The Sc–H spin correlation in ScH₃ from energy bounds alone

ScH₃ is trigonal planar, in the yz plane with one bond along z. It has Sc–H = 1.81 Å. Ĥ is the Coulomb Hamiltonian of 6 electrons (18 more are frozen) in 9 orbitals: 4a₁′² 3e′⁴ of Hartree–Fock (RHF) in def2-TZVP, and the 6 virtual combinations closest to the MINAO space. Its rounded integrals define a finite-basis problem, not the continuum one. Energies are in mEh, with totals counted from E(RHF) = −761.447 Eh. The Fock levels are 4a₁′ −440 (62% on H), 3e′ −395 (82% on H), 5a₁′ 53 (99% on Sc), 1e″ 105 (100% on Sc), 4e′ 170 (83% on Sc) and 6a₁′ 318 (65% on Sc). Percentages are uncertified weights of orbitals on sets of like atoms and, below, of vectors in excitations i → a of the RHF determinant (only the largest are listed).

ψ is the lowest of 690 ¹A₁ states (in C₂v), and A is the Sc–H spin correlation, the scalar product of the valence spins on the two atoms, averaged over the 3 such bonds. Operators are projected on these states. Atomic orbitals are the valence MINAO functions, projected on the active orbitals and Löwdin-orthogonalized. Enclose ⟨A⟩ in ψ from the concavity of the lowest energy of Ĥ + λA, using a sharp floor under the second level and these trial states, found anew at each λ in fixed orbitals: configuration interaction truncated by excitation rank. Bounds are rounded outwards. Widths are taken from the printed bounds; other table entries, intermediate steps and diagnostics use unrounded values.

As exceptions, the worked example's bounds on ⟨A⟩, its δ, each λ* and ratios quoted in the text come from the printed numbers. The Ritz bound U is rounded up, and Temple's L down.

The RHF value is −0.258. A's spectrum lies between A₋ = −1.25 and A₊ = 0. With ψ as a trial state, the lowest ¹A₁ level of Ĥ + λ(A + 0.26) obeys E₀(λ) ≤ E₀(0) + λ(⟨A⟩ + 0.26). So ⟨A⟩ is enclosed by a Ritz bound U ≥ E₀(0) and Temple's L = E − σ²/(β − E) ≤ E₀(±λ), where E and σ are a trial state's mean energy and spread. β is the second level (at λ = 0, 91% 3e′ → 5a₁′) rounded down, and is proved by an untimed Cholesky factorization after lifting the lowest state. λ is in mEh.

CISDT (213 functions) has U = −17.30. At λ = 100, L = −24.163 − 23.485²/(112 + 24.163) ≈ −28.22, so ⟨A⟩ ≥ −0.26 + (−28.22 + 17.30)/100 ≈ −0.370. At λ = −100, L = −13.728 − 11.985²/(155 + 13.728) ≈ −14.58, so ⟨A⟩ ≤ −0.26 + (−17.30 + 14.58)/100 ≈ −0.287.
λ | E | σ | β | L | ⟨A⟩
−500 | −22.92 | 9.38 | 184 | −23.35 | ≤ −0.247
−200 | −12.90 | 9.67 | 168 | −13.42 | ≤ −0.279
−100 | −13.73 | 12.0 | 155 | −14.58 | ≤ −0.287
−50 | −15.14 | 13.8 | 146 | −16.32 | ≤ −0.279
−20 | −16.34 | 15.1 | 140 | −17.81 | ≤ −0.234
0 | −17.30 | 16.1 | 136 | −19.01 | –
20 | −18.39 | 17.3 | 132 | −20.39 | ≥ −0.415
50 | −20.28 | 19.3 | 125 | −22.86 | ≥ −0.372
100 | −24.16 | 23.5 | 112 | −28.22 | ≥ −0.370
200 | −34.97 | 35.5 | 80 | −45.94 | ≥ −0.404
500 | −99.10 | 111 | −69 | −507.58 | ≥ −1.241

Summed over excited states, the uncertified curvature −E₀″(0) is χ = 2×0.158²/307 (86% 3e′ → 4e′) + 2×0.0571²/482 (51% 4a₁′ 3e′ → 5a₁′ 4e′) + 2×0.122²/532 (69% 3e′² → 4e′²) + 2×0.0902²/680 (48% 3e′² → 4e′ 6a₁′) + … ≈ 0.000337. If the uncertainty δ = U − L(0) = 1.71 and χ stayed constant, ±λ would give a width of 2δ/λ + χλ, which is least, 0.068, at λ* = √(3.42/0.000337) ≈ 100. Of the actual 0.083, rounding aside, about 55% comes from the errors of L, 41% from curvature and the rest from the error of U. Upper bounds E cannot replace L: doing so at λ = ±2 would claim [−0.31150, −0.31085], and miss the true −0.31218.

For each trial space, trying round λ in a range set by λ*, the excitation gap and A's spread, and with the width in units of 0.0541, the distance from RHF's −0.2581 to the uncertified true −0.3122:
trial | dimension | ms each | δ | λ* | best λ tried | lower | upper | width
RHF | 1 | <0.1 | 110 | 810 | 200, −500 | A₋ | 0.0 | 23
CISD | 63 | 0.4 | 6.1 | 190 | 100, −200 | −0.43 | −0.26 | 3.1
CISDT | 213 | 2 | 1.7 | 100 | ±100 | −0.370 | −0.287 | 1.5
CISDTQ | 470 | 9 | 0.052 | 18 | ±20 | −0.319 | −0.306 | 0.24
CISDTQ5 | 635 | 20 | 0.0052 | 5.6 | ±5 | −0.3142 | −0.3103 | 0.072

From CISDT to CISDTQ5, δ shrinks 330-fold and the width 21-fold. The RHF value, −0.25808, is first excluded by CISD, and CISDTQ5 proves that correlation in this space lowers ⟨A⟩ by 0.0522 to 0.0562. ⟨A⟩ is negative, as CISD is the first to prove.

Varying Sc–H, with new orbitals, CISDTQ5 gives:
Sc–H | RHF value | β − U | δ | λ | lower | upper
1.60 Å | −0.279 | 166 | 0.0072 | ±5 | −0.3365 | −0.3319
1.81 Å | −0.258 | 153 | 0.0052 | ±5 | −0.3142 | −0.3103
2.00 Å | −0.248 | 134 | 0.0053 | ±5 | −0.3081 | −0.3040
2.20 Å | −0.242 | 111 | 0.0069 | ±5 | −0.3116 | −0.3066

So ⟨A⟩ rises at each step up to 2.00 Å.